The order of the low levels of BeHe₂⁶⁺ (isosceles triangle with apex angle 90°, R = 1.5 bohr)

Two electrons move in the continuum around fixed nuclei: He(1) and He(2) are each a distance R from Be, at an angle of 90°, where R = 1.5. In atomic units Ĥ = h₁ + h₂ + 1/r₁₂, with h = −∇²/2 − 2/r_He(1) − 4/r_Be − 2/r_He(2). Energies omit the nuclear repulsion, 2·8/1.5 + 4/2.1213 ≈ 12.552. The point group is C2v, with He(1) at (0, 1.06, −0.53), Be at (0, 0, 0.53) and He(2) at (0, −1.06, −0.53). Levels are numbered 1¹A₁, 2¹A₁, … in each sector. How much of their order can be proved?

Bounds are rounded outwards (lower ones down, upper ones up). Gaps come from the printed numbers.

The states of h below −2.59 are counted by the eigenvalues above 1 of its Birman–Schwinger kernel. Expanding that in 1518 Sturmians, with a bound on the rest, shows that eigenvalue number 13 is at most 0.956, so there are only 12: 6×a₁ + 3×b₂ + 2×b₁ + a₂. Gaussian orbitals |i⟩ approximate those, and 2×b₁ + 6×a₁ + 4×b₂ + a₂ more allow for correlation. Bounds on their residuals prove h ≥ Σ eᵢ|i⟩⟨i| − 2.59(1 − P), where P projects on all 25. These are the main ones used below, with their radius about the centre of charge, their mean inverse distance from each kind of centre (which shows where they sit) and their e:

orbital | √⟨r²⟩ | ⟨1/r_He(1)⟩ | ⟨1/r_Be⟩ | e
1a₁ | 0.669 | 0.68 | 3.98 | −10.686
2a₁ | 1.15 | 1.21 | 0.95 | −5.880
1b₂ | 1.25 | 1.26 | 0.82 | −5.597
1b₁ | 1.22 | 0.65 | 1.08 | −4.427
3a₁ | 1.5 | 0.62 | 1.06 | −4.033
2b₂ | 1.4 | 0.82 | 1.02 | −3.824
4a₁ | 1.5 | 0.85 | 0.99 | −3.510
5a₁ | 1.7 | 0.69 | 0.70 | −3.255

Without repulsion a configuration has its bare energy, the sum of its e. A state with an electron outside P is only known to lie above −10.686 − 2.59 = −13.276, a ceiling on every bound from these orbitals. Bazley's projection restores part of the repulsion: by Cauchy–Schwarz, 1/r₁₂ is at least the operator that is (Q r₁₂ Q)⁻¹ on a set Q of configurations and 0 elsewhere, so that replacement lowers every level. Here Q holds all 625 products, and the true Ĥ in the same space gives upper bounds (11 s). Each gap is relative to the level's distance below the one-electron ion at −10.683.

level | leading configuration (uncertified) | its bare energy | lower | upper | gap
1¹A₁ | (1a₁)² 98% | −10.686 − 10.686 = −21.372 | −19.252 | −19.026 | 2.7%
1³A₁ | 1a₁ 2a₁ 99% | −10.686 − 5.880 = −16.566 | −15.795 | −15.782 | 0.25%
2¹A₁ | 1a₁ 2a₁ 96% | −10.686 − 5.880 = −16.566 | −15.699 | −15.660 | 0.78%
1³B₂ | 1a₁ 1b₂ 98% | −10.686 − 5.597 = −16.283 | −15.532 | −15.521 | 0.23%
1¹B₂ | 1a₁ 1b₂ 98% | −10.686 − 5.597 = −16.283 | −15.501 | −15.484 | 0.35%
1³B₁ | 1a₁ 1b₁ 97% | −10.686 − 4.427 = −15.113 | −14.217 | −14.186 | 0.88%
1¹B₁ | 1a₁ 1b₁ 95% | −10.686 − 4.427 = −15.113 | −14.140 | −14.084 | 1.6%
2³A₁ | 1a₁ 3a₁ 96% | −10.686 − 4.033 = −14.719 | −13.879 | −13.845 | 1.1%
3¹A₁ | 1a₁ 3a₁ 90% | −10.686 − 4.033 = −14.719 | −13.806 | −13.743 | 2.1%
2³B₂ | 1a₁ 2b₂ 98% | −10.686 − 3.824 = −14.510 | −13.663 | −13.619 | 1.5%
2¹B₂ | 1a₁ 2b₂ 94% | −10.686 − 3.824 = −14.510 | −13.584 | −13.508 | 2.7%
3³A₁ | 1a₁ 4a₁ 92% | −10.686 − 3.510 = −14.196 | −13.470 | −13.441 | 1.1%
4¹A₁ | 1a₁ 4a₁ 61% | −10.686 − 3.510 = −14.196 | −13.402 | −13.347 | 2.1%
4³A₁ | 1a₁ 5a₁ 88% | −10.686 − 3.255 = −13.941 | −13.317 | −13.280 | 1.4%

The same calculation puts every other level at −13.276 or above, so exactly 7·1 + 7·3 = 28 states lie lower, counting each level's spin and spatial degeneracy. The proved order is 1¹A₁ < 1³A₁ < 2¹A₁ < 1³B₂ < 1¹B₂ < 1³B₁ < 1¹B₁ < 2³A₁ < 3¹A₁ < 2³B₂ < 2¹B₂ < 3³A₁ < 4¹A₁ < 4³A₁.

Separate Temple–Lehmann bounds with correlated Gaussians narrow 1¹A₁ to [−19.0402532, −19.0402134], 1³A₁ to [−15.783571, −15.783469], 2¹A₁ to [−15.66425, −15.66400] and 1³B₂ to [−15.5223348, −15.5222679].

Where one configuration makes up at least half of both a triplet and a singlet of the same symmetry, the best of these enclosures test Hund's rule. The means are those of the pure configuration in each spin:

configuration | levels | ⟨r₁₂⟩ | ⟨1/r₁₂⟩ | singlet − triplet | lower level
1a₁ 2a₁ | 1³A₁, 2¹A₁ | 1.41, 1.37 | 0.805, 0.946 | [0.119219, 0.119571] | triplet
1a₁ 1b₂ | 1³B₂, 1¹B₂ | 1.45, 1.41 | 0.785, 0.847 | [0.0212679, 0.0383348] | triplet
1a₁ 1b₁ | 1³B₁, 1¹B₁ | 1.23, 1.15 | 0.969, 1.13 | [0.046, 0.133] | triplet
1a₁ 3a₁ | 2³A₁, 3¹A₁ | 1.32, 1.27 | 0.909, 1.07 | [0.039, 0.136] | triplet
1a₁ 2b₂ | 2³B₂, 2¹B₂ | 1.37, 1.31 | 0.906, 1.05 | [0.035, 0.155] | triplet
1a₁ 4a₁ | 3³A₁, 4¹A₁ | 1.56, 1.53 | 0.774, 0.929 | [0.039, 0.123] | triplet